Weighted cluster bounds for the mass-imbalanced Hubbard model on the Laves graph at n = 1/4

Spin-½ electrons move on an infinite three-dimensional lattice with sites A, B, C and D in each cell. Each cell's bonds, with the far end's cell offset in brackets, are A–B, A–C, A–D, B–C(1,0,0), C–D(0,1,0), D–B(0,0,1). Each site has three bonds.

  H = Σ_bonds [−t↑ T↑_ij − t↓ T↓_ij] + Σ_sites U d_i,

with T↑_ij = c†_i↑ c_j↑ + h.c., T↓_ij = c†_i↓ c_j↓ + h.c., n_i = n_i↑ + n_i↓ and d_i = n_i↑ n_i↓. Here t↑ = 1, t↓ = 0.2 and U = 16. There are n = 1/4 electrons per site, or 1 per cell, with any magnetization, and e is the ground-state energy per site. How well do clusters of 2 to 8 sites bound e from below?

Bounds are rounded outwards (lower ones down, upper ones up), and levels are rounded down unless marked “about”; a tiny safety margin can shift even round values. Unless stated otherwise, gaps and percentages come from the printed numbers.

Single bonds. Sharing each site's terms equally among its bonds writes H as a sum of two-site operators h.
  6 per cell: h = −T↑_12 − 0.2 T↓_12 + (16/3)(d_1 + d_2). With N = 0 to 4 electrons the lowest levels are 0, −1, 8/3 − (2/15)√481 ≥ −0.2576, 13/3 and 32/3.
A bond holds N = 1/2 on average, and the cheapest mixture has N = 0 and 1, with weights 1/2 and 1/2, so e ≥ 3/2 × [1/2 × (0) + 1/2 × (−1)] = −0.7500.

Upper bounds come from trial states. Uncorrelated sites, filled at random so as to minimize just the on-site terms, have energy 0. A Hartree–Fock state (local spins up to 0.12, a net spin of 0.12 per site) gives e ≤ −0.5656. Separate rods holding 5/6 of the bonds, in matrix-product states of bond dimension 50, give e ≤ −0.5101. A gap is the distance from a lower bound to −0.5656, relative to the energy 0.5656 gained over the uncorrelated sites.

Anderson's clusters. Averaging a ground state over the lattice's symmetries keeps its energy and gives equivalent terms equal means. All sites are equivalent. So if a cluster operator h has the same total coefficient, for each type of term, as one cell of H − μ Σ n_i, then 4e − μ = ⟨h⟩, which is at least the lowest level λ of h over all sectors of particle number and Sᶻ. Each bound has its own best μ, and a cluster's means refer to a mixture of the lowest states of h with the right density. The table gives the lower bound on e when each total is shared equally, and when the shares are optimized. Sites are named by position, so B100 is site B of cell (1,0,0).
row | sites | shape | bonds | largest sector | equal weights | optimized | gap | seconds
(a) | A000 B000 C000 | path | 2 | 9 | −0.7955 | −0.7501 | 33% | <0.1
(b) | A000 B000 C000 D000 | star | 3 | 36 | −0.8661 | −0.7501 | 33% | 0.1
(c) | A000 B000 C000 D000 B001 | tree | 4 | 100 | −0.7647 | −0.6883 | 22% | 0.2
(d) | B000 A100 B100 C100 D100 D110 | tree | 5 | 400 | −0.7501 | −0.6572 | 16% | 0.8
(e) | A000 B000 C000 D000 B001 D010 C100 | tree | 6 | 1225 | −0.6876 | −0.6496 | 15% | 2
(f) | A000 B000 A100 C100 A110 D110 B111 | tree | 6 | 1225 | −0.7399 | −0.6496 | 15% | 3
(g) | A000 B000 A100 C100 A110 D110 A111 B111 | tree | 7 | 4900 | −0.7395 | −0.6496 | 15% | 22
(h) | B010 C100 A110 B110 C110 D110 B111 D120 | tree | 7 | 4900 | −0.7608 | −0.6393 | 13% | 8
With equal weights (b), (g) and (h) each lose to some smaller cluster. Optimized, (d) with 6 sites beats every equal-weight row.

Number the sites as listed, from 1. Row (c) has bonds 12 13 14 45. Its optimized weights, at μ = −1.63, round to
  h = −0.6(T↓_12 + T↓_13)/2 − 0.3 T↓_14 − 0.3 T↓_45 − 2.23(T↑_12 + T↑_13)/2 − 2.36 T↑_14 − 1.41 T↑_45 + 12.8 d_1 + 25.6(d_2 + d_3)/2 + 12.8 d_4 + 12.8 d_5 + 3.09 n_1 + 0.23(n_2 + n_3)/2 + 2.48 n_4 + 0.72 n_5.
With 0, 1, 2, … electrons the lowest levels are about 0.00, −1.123, −1.121, −1.01, 0.92, 5.65, 18.15, 31.00, 43.91, 58.64, 77.04. The proved minimum gives e ≥ [−1.1235 − 1.63]/4 ≥ −0.6884. A separate certificate, not shown, has less rounded coefficients, and its own minimum over all particle numbers gives −0.6883.

Row (d) has bonds 14 23 24 25 46. Its optimized weights, at μ = −1.73, round to
  h = −0.96(T↓_14 + T↓_23 + T↓_25 + T↓_46)/4 − 0.24 T↓_24 − 3.7(T↑_14 + T↑_23 + T↑_25 + T↑_46)/4 − 2.3 T↑_24 + 42.67(d_1 + d_3 + d_5 + d_6)/4 + 21.33(d_2 + d_4)/2 + 1.34(n_1 + n_3 + n_5 + n_6)/4 + 5.58(n_2 + n_4)/2.
The levels are about 0.00, −0.898, −0.899, −0.56, −0.23, 1.49, 6.07, 16.61, 27.35, 38.36, 49.36, 61.75, 77.84. The proved minimum gives e ≥ [−0.8991 − 1.73]/4 ≥ −0.6573. A separate certificate with less rounded coefficients gives −0.6572.

Row (e) has bonds 12 13 14 27 36 45. In its certificate, at μ = −1.83, h is the sum over rows of the coefficient times the average of the operators.
operators | equal share | mean at equal shares (uncertified) | optimized coefficient, rounded
T↑_ij, total −6:
  T↑_12, T↑_13, T↑_14 | 1/2 | 0.50 | −4
  T↑_27, T↑_36, T↑_45 | 1/2 | 0.42 | −2
T↓_ij, total −1.2:
  T↓_12, T↓_13, T↓_14 | 1/2 | 0.00 | −0.6
  T↓_27, T↓_36, T↓_45 | 1/2 | 0.00 | −0.6
d_i, total 64:
  d_1 | 1/7 | 0.00 | 9.14
  d_2, d_3, d_4 | 3/7 | 0.00 | 27.43
  d_5, d_6, d_7 | 3/7 | 0.00 | 27.43
n_i, total 7.32:
  n_1 | 1/7 | 0.38 | 2.7
  n_2, n_3, n_4 | 3/7 | 0.29 | 3.46
  n_5, n_6, n_7 | 3/7 | 0.17 | 1.16
The levels are about 0.00, −0.769, −0.768, −0.767, −0.16, 1.34, 2.80, 6.49, 15.66, 24.79, 33.98, 43.73, 54.42, 65.10, 78.64. The proved minimum gives e ≥ [−0.7689 − 1.83]/4 ≥ −0.6498. A separate certificate with less rounded coefficients gives −0.6496. Equal weights let ⟨n_1⟩ exceed ⟨n_5⟩ by 0.21, and the optimum brings both to about 0.25.

Reweighting (e) gains 0.0380, or 31% of its gap at equal weights. By the unrounded bounds of separate runs, reweighting only n_i gives 72% of that gain, only T↑_ij gives 13%, only d_i gives under 1% and only T↓_ij gives under 1%. Reweighting all but n_i gives 13%, all but T↑_ij gives 72%, all but d_i gives over 99% and all but T↓_ij gives over 99%.

The gap 0.0840 of (e) splits among the terms of H by the difference of their uncertified means:
term | coefficient per site | mean in the bound | in the best trial state | part of the gap
T↑_ij | −1.5 | 0.433 | 0.377 | 0.084
T↓_ij | −0.3 | 0.000 | 0.000 | 0.000
d_i | 16 | 0.000 | 0.000 | 0.000

Result: −0.6393 ≤ e ≤ −0.5656, a gap of 13%. The lower bound comes from row (h), by a separate certificate that is not shown.